Casimir bounds for Fe₉ as a 9-site fragment of the triangular lattice

All 9 sites are Fe³⁺ (s = 5/2). H = Σ J Sᵢ·Sⱼ over 13 bonds (model values, cm⁻¹):
J = 50 on 3–8, 4–8
J = 40 on 3–4
J = 20 on 1–2, 2–3, 2–7, 3–7, 4–5, 4–9, 5–6, 5–9, 7–8, 8–9
Bound E₀, the lowest of its 1.0×10⁷ energies, by splitting H into solvable pieces.

Bounds, including those in the coupled state's steps, are rounded outwards (lower ones down, upper ones up). Gaps, the slack and its shares come from the printed numbers.

If H is a sum of pieces, E₀ is at least the sum of their lowest eigenvalues. S(A) sums the spins on the sites A, so S(A)² = Σ s(s+1) + 2Σ Sᵢ·Sⱼ. Two such spins of sizes a and b, coupled to c (written a ⊗ b → c), have S(A)·S(B) = [c(c+1) − a(a+1) − b(b+1)]/2. Images are under (1 6)(2 5)(3 4)(7 9).

Minimizing each bond, E₀ ≥ −10×20×(5/2)×(5/2 + 1) − 40×(5/2)×(5/2 + 1) − 2×50×(5/2)×(5/2 + 1) = −2975. That would need S₃·S(2,4,7,8) = −4×8.75 = −35, below its minimum −27.5.

A star is a site with some of its neighbours. A linear program shares the couplings among stars:
  20 S₈·S(3,4,7,9) ≥ −20×(5/2)×(10 + 1) = −550
  20 S₂·S(1,3,7) ≥ −20×(5/2)×(15/2 + 1) = −425; likewise S₅·S(4,6,9)
  20 S₃·S(4,7,8) ≥ −20×(5/2)×(15/2 + 1) = −425; likewise S₄·S(3,8,9)
  10 S₈·S(3,4) ≥ −10×(5/2)×(5 + 1) = −150
Pairs in several pieces get their full J: 2×20 = 40 on 3–4; 2×20 + 10 = 50 on 3–8 (and pairs equivalent by symmetry). So E₀ ≥ −550 − 2×425 − 2×425 − 150 = −2400. No weights do better: ⟨Sᵢ·Sⱼ⟩ = −6.25 on 1–2, 2–3, 3–7, 4–5, 4–9, 5–6, 7–8, 8–9; −8.75 on 2–7, 5–9; −7.5 on 3–4, 3–8, 4–8 obeys all such inequalities at this energy. But it makes S(3,4,8)² = 26.25 + 2×(−3×7.5) = −18.75, below its minimum 0.75.

Adding triangles:
  10 S₂·S(1,3) ≥ −10×(5/2)×(5 + 1) = −150; likewise S₅·S(4,6)
  10 S₂·S(1,7) ≥ −10×(5/2)×(5 + 1) = −150; likewise S₅·S(6,9)
  5 S(2,3,7)² ≥ 5×(1/2)×(3/2) = 3.75; likewise S(4,5,9)²
  20 S(3,4,8)² ≥ 20×(1/2)×(3/2) = 15
  5 S(3,7,8)² ≥ 5×(1/2)×(3/2) = 3.75; likewise S(4,8,9)²
  10 S₈·S(7,9) ≥ −10×(5/2)×(5 + 1) = −150
Pairs in several pieces get their full J: 2×10 = 20 on 1–2, 2–3, 2–7, 3–7, 7–8; 40 + 10 = 50 on 3–8 (and pairs equivalent by symmetry). Subtract the squares' s(s+1) terms, 120×8.75 = 1050. So E₀ ≥ −2×150 − 2×150 + 2×3.75 + 15 + 2×3.75 − 150 − 1050 = −1770. Bicliques such as S(2,8)·S(3,7) gain nothing.

S(A)², S(B)² and S(A)·S(B) commute, so mixed pieces are solvable too, bonded or not:
  20 S₈·S(3,4,7,9) + 3.55 S(3,4,7,9)² is least at 5/2 ⊗ 7 → 9/2: 20×(−20) + 3.55×56 = −201.2
  20 S₂·S(1,3,7) + 3.85 S(1,3,7)² is least at 5/2 ⊗ 11/2 → 3: 20×(−16.25) + 3.85×35.75 = −187.3625 [2 images]
  −2.1 S(3,4)·S(7,9) + 1.5 S(3,4)² + 0.45 S(7,9)² is least at 3 ⊗ 5 → 8: −2.1×15 + 1.5×12 + 0.45×30 = 0
  −7.7 S₁·S(3,7) + 2.4 S(3,7)² is least at 5/2 ⊗ 4 → 13/2: −7.7×10 + 2.4×20 = −29 [2 images]
  −4 S₇·S(4,9) + 1.25 S(4,9)² is least at 5/2 ⊗ 4 → 13/2: −4×10 + 1.25×20 = −15 [2 images]
  30 S₈·S(3,4) + 14.95 S(3,4)² is least at 5/2 ⊗ 3 → 1/2: 30×(−10) + 14.95×12 = −120.6
  −S₃·S₉ ≥ −(5/2)×(5/2) = −6.25; likewise S₄·S₇
Pairs in several pieces get their full J: 7.7 − 7.7 = 0 on 1–3, 1–7; 29.9 + 7.1 + 3 = 40 on 3–4; 7.7 + 7.1 + 4.8 + 2.5 − 2.1 = 20 on 3–7; 30 + 20 = 50 on 3–8; 7.1 − 1 − 2.1 − 4 = 0 on 3–9; 7.1 + 0.9 − 2×4 = 0 on 7–9 (and pairs equivalent by symmetry). Subtract the squares' s(s+1) terms, 85.7×8.75 = 749.875. So E₀ ≥ −201.2 − 2×187.3625 − 2×29 − 2×15 − 120.6 − 2×6.25 − 749.875 = −1546.9.

Any state's mean energy bounds E₀ from above. A collinear state with 2, 5, 8 down frustrates 3–4, 3–7, 4–9 and gives −2×312.5 − 8×125 + 2×125 + 250 = −1125. In a coupled state Sᵢ acts as gᵢS(A) (projection theorem), with g = 1 at first. Joining A to B adds the energy K times the product S(A)·S(B), where K = Σ J gᵢgⱼ over the bonds between them:
  Align S(3,9) to 5: g = 1/2.
  Align S(4,7) to 5: g = 1/2.
  S(3,9) with S(4,7), 5 ⊗ 5 → 7: product (56 − 30 − 30)/2 = −2, K = 40×(1/2)×(1/2) + 2×20×(1/2)×(1/2) = 20, energy −40; g scales by 1/2 and 1/2.
  S(3,4,7,9) with S₈, 7 ⊗ 5/2 → 9/2: product (24.75 − 56 − 8.75)/2 = −20, K = 2×50×(1/4) + 2×20×(1/4) = 35, energy −700; g scales by (56 − 20)/24.75 = 16/11 and −5/11.
  S₁ with S(3,4,7,8,9), 5/2 ⊗ 9/2 → 7: product (56 − 8.75 − 24.75)/2 = 11.25, K = 0, energy 0; g scales by (8.75 + 11.25)/56 = 5/14 and 9/14.
  S(1,3,4,7,8,9) with S₂, 7 ⊗ 5/2 → 9/2: product (24.75 − 56 − 8.75)/2 = −20, K = 20×(5/14) + 2×20×(18/77) = 1270/77, energy −25400/77; g scales by (56 − 20)/24.75 = 16/11 and −5/11.
  S(1,2,3,4,7,8,9) with S₆, 9/2 ⊗ 5/2 → 7: product (56 − 24.75 − 8.75)/2 = 11.25, K = 0, energy 0; g scales by (24.75 + 11.25)/56 = 9/14 and 5/14.
  S(1,2,3,4,6,7,8,9) with S₅, 7 ⊗ 5/2 → 9/2: product (24.75 − 56 − 8.75)/2 = −20, K = 2×20×(1296/5929) + 20×(5/14) > 15.886, energy < −317.7.
So E₀ ≤ −40 − 700 − 25400/77 − 317.7 < −1387.5, with S = 9/2.

method | certified E₀ | relative gap to −1474.5
13 bonds | ≥ −2975.0 | 102%
+ 49 stars | ≥ −2400.0 | 63%
+ 5 triangles | ≥ −1770.0 | 20%
+ 4 bicliques | ≥ −1770.0 | 20%
11 pieces as above | ≥ −1546.9 | 4.9%
best mixed pieces found (0.3 s) | ≥ −1545.3 | 4.8%
SDP, ⟨O†O⟩ ≥ 0 for O linear in the spins (20 moments, <0.1 s) | ≥ −1767.3 | 20%
SDP, O quadratic (366 moments, 0.2 s) | ≥ −1488.7 | 0.96%
collinear | ≤ −1125.0 | 24%
coupled | ≤ −1387.5 | 5.9%
matrix-product state (80 multiplets kept, S = 9/2, 2 s) | ≤ −1474.5 | 0

Uncertified ⟨Sᵢ·Sⱼ⟩, averaged over images, in the matrix-product state (coupled state in brackets): −7.48 (−7.14) on 1–2, −4.61 (−4.52) on 2–3, −5.60 (−4.52) on 2–7, −4.33 (−0.50) on 3–4, 0.40 (−0.50) on 3–7, −3.68 (−5.00) on 3–8, −6.05 (−5.00) on 7–8. The last split's slack, −1474.5 + 1546.9 = 72.4, divides among its pieces by how far their means in that state (from unrounded correlations) exceed their minima:
piece | mean | minimum | share with images
30 S₈·S(3,4) + 14.95 S(3,4)² | −88.6 | −120.6 | 44%
20 S₂·S(1,3,7) + 3.85 S(1,3,7)² | −181.3 | −187.3625 | 17%
−7.7 S₁·S(3,7) + 2.4 S(3,7)² | −24.3 | −29 | 13%
20 S₈·S(3,4,7,9) + 3.55 S(3,4,7,9)² | −195.2 | −201.2 | 8%
−4 S₇·S(4,9) + 1.25 S(4,9)² | −12.1 | −15 | 8%
−2.1 S(3,4)·S(7,9) + 1.5 S(3,4)² + 0.45 S(7,9)² | 3.7 | 0 | 5%
−S₃·S₉ | −4.6 | −6.25 | 5%